Ground-state bootstrap of two coupled Kerr oscillators and one linear mode with two-photon driving

Bosonic modes a, b and c have, with no cut-off on the number of quanta,
  H = a†²a² − 2(a†² + a²) + b†²b² − 2(b†² + b²) + 2c†c − 0.25(a†b† + ab) − 0.25(b†c† + bc) − 0.25(a†c† + ac).
Bound its lowest eigenvalue E₀ on both sides.

Bounds, including derived ones, are rounded outwards (lower ones down, upper ones up). Widths and growth factors come from the printed numbers, and keep two significant digits.

Means are taken in a ground state, averaged over (a, b, c) → (−a, −b, −c), (a, b) → (b, a) and complex conjugation, so they are real. The equations of motion are
  [a, H] = 2a†a² − 4a† − 0.25b† − 0.25c†
  [b, H] = 2b†b² − 0.25a† − 4b† − 0.25c†
  [c, H] = −0.25a† − 0.25b† + 2c
Stationarity, ⟨[O, H]⟩ = 0, gives
  O = a²: 4⟨a†a³⟩ + 2⟨a²⟩ − 8⟨a†a⟩ − 0.5⟨b†a⟩ − 0.5⟨c†a⟩ − 4 = 0
  O = ab: 2⟨a†a²b⟩ + 2⟨b†ab²⟩ − 0.25⟨a†a⟩ − 8⟨b†a⟩ − 0.25⟨c†a⟩ − 0.25⟨b†b⟩ − 0.25⟨c†b⟩ − 0.25 = 0
  O = c²: −0.5⟨c†a⟩ − 0.5⟨c†b⟩ + 4⟨c²⟩ = 0
  O = b²: 4⟨b†b³⟩ − 0.5⟨b†a⟩ + 2⟨b²⟩ − 8⟨b†b⟩ − 0.5⟨c†b⟩ − 4 = 0
  O = bc: 2⟨b†b²c⟩ − 0.25⟨b†a⟩ − 0.25⟨c†a⟩ − 0.25⟨b†b⟩ + 2⟨bc⟩ − 4⟨c†b⟩ − 0.25⟨c†c⟩ − 0.25 = 0
No operator lowers the ground energy, so ⟨O†[H, O]⟩ ≥ 0:
  O = a: −2⟨a†²a²⟩ + 4⟨a²⟩ + 0.25⟨ab⟩ + 0.25⟨ac⟩ ≥ 0
  O = a†: 2⟨a†²a²⟩ − 4⟨a²⟩ + 4⟨a†a⟩ − 0.25⟨ab⟩ − 0.25⟨ac⟩ ≥ 0
  O = c: 0.25⟨ac⟩ + 0.25⟨bc⟩ − 2⟨c†c⟩ ≥ 0
  O = c†: −0.25⟨ac⟩ − 0.25⟨bc⟩ + 2⟨c†c⟩ + 2 ≥ 0
  O = a†a: 8⟨a²⟩ + 0.25⟨ab⟩ + 0.25⟨ac⟩ ≥ 0
  O = a†b: 2⟨a†²b†a²b⟩ − 2⟨a†b†²ab²⟩ + 0.25⟨a†a²b⟩ − 4⟨b†a²b⟩ + 4⟨a†ab²⟩ + 4⟨a†b†ab⟩ + 0.25⟨a†abc⟩ − 0.25⟨b†ab²⟩ − 0.25⟨b†abc⟩ − 2⟨b†²b²⟩ + 0.5⟨ab⟩ + 4⟨b²⟩ + 0.25⟨bc⟩ ≥ 0

For a short certificate, H equals −9.52 + Σ v†Gv, where the positive pivots of G's Gaussian elimination show that it is a sum of squares:
  v = (b², ab, a², b†b, b†a, a†a, 1), G = [0.857, 0.0761, 0, 0, 0, −0.0079, −2; 0.0761, 0.0341, −0.0262, 0, 0.0079, 0.0178, −0.25; 0, −0.0262, 0.9749, 0, −0.0178, 0, −2; 0, 0, 0, 0.143, −0.0761, −0.0388, −0.08755; 0, 0.0079, −0.0178, −0.0761, 0.0435, 0.0262, 0.0454; −0.0079, 0.0178, 0, −0.0388, 0.0262, 0.0251, −0.05035; −2, −0.25, −2, −0.08755, 0.0454, −0.05035, 9.4558], pivots ≈ 0.86, 0.027, 0.95, 0.14, 6.1×10⁻⁴, 0.0014, 0.016
    v†Gv = a†²a² + b†²b² − 2(a†² + a²) − 0.0321a†a − 0.25(a†b† + ab) − 0.0307(a†b + b†a) − 2(b†² + b²) − 0.0321b†b + 9.4558
  v = (c, b†, a†), G = [2, −0.25, −0.25; −0.25, 0.0321, 0.0307; −0.25, 0.0307, 0.0321], pivots ≈ 2.0, 8.5×10⁻⁴, 4.9×10⁻⁴
    v†Gv = 0.0321a†a + 0.0307(a†b + b†a) − 0.25(a†c† + ac) + 0.0321b†b − 0.25(b†c† + bc) + 2c†c + 0.0642
So E₀ ≥ −9.52.

By themselves, squares O†O with O above weight 2 add nothing, since their leading terms can't cancel. They count in the rows that impose both ⟨O†O⟩ ≥ 0 and ⟨O†[H, O]⟩ ≥ 0. The weights are 1 for a and b and 2 for c. The table has the least and greatest ⟨H⟩ that the constraints allow, for all O up to a weight, from exactly checked semidefinite duals. The width between them is relative to 0.0245, the best upper bound's gain over the best coherent state, whose energy is about −9.2988.

constraints | free moments | lower | upper | width | seconds
squares only | 19 | −9.3815 | none | — | 0.03
both, weight 2 | 28 | −9.3815 | −4.3686 | 200 | 0.08
both, weight 3 | 84 | −9.3268 | −7.0400 | 93 | 0.6
both, weight 4 | 201 | −9.323319 | −8.8976 | 17 | 9

A trial state with 18 oscillator states a mode gives E₀ ≤ −9.323292. With constraints left out at weight 3, each bound's distance from the opposite end of the best interval, [−9.323319, −9.323292], grows by the factor in brackets:

restriction | lower | upper
O above weight 2 only annihilates | −9.3814 (×17) | −6.9826 (×1.0)
O above weight 2 has at most one creation operator | −9.3519 (×8.2) | −7.0168 (×1.0)
no O above weight 2 mixes modes | −9.3448 (×6.1) | −6.9930 (×1.0)
⟨O†[H, O]⟩ ≥ 0 only to weight 2, stationarity kept | −9.3375 (×4.1) | −7.0302 (×1.0)
⟨O†O⟩ only to weight 2 | −9.3642 (×12) | −6.2535 (×1.3)

With ⟨H⟩ at most the trial state's energy, the constraints bound other means, beside uncertified values.

mean of | certified at weight 3 | an optimum with squares only
a†a | [2.164, 2.209] | 2.21
c†c | [0.1356, 0.1392] | 0.17
a†²a² | [4.617, 4.649] | 4.64
a†² + a² | [4.292, 4.308] | 4.31
a†b + b†a | [4.320, 4.404] | 4.40
a†b† + ab | [4.364, 4.392] | 4.40
a†b†ab | [4.783, 4.863] | 4.89

The best coherent state, rounded to a = 1.5, b = 1.5 and c = 0.4, gives E₀ ≤ −9.2800. The ratio ⟨a†²a²⟩/⟨a†a⟩² is in [0.946, 0.993], so the number distribution is narrower than Poisson's.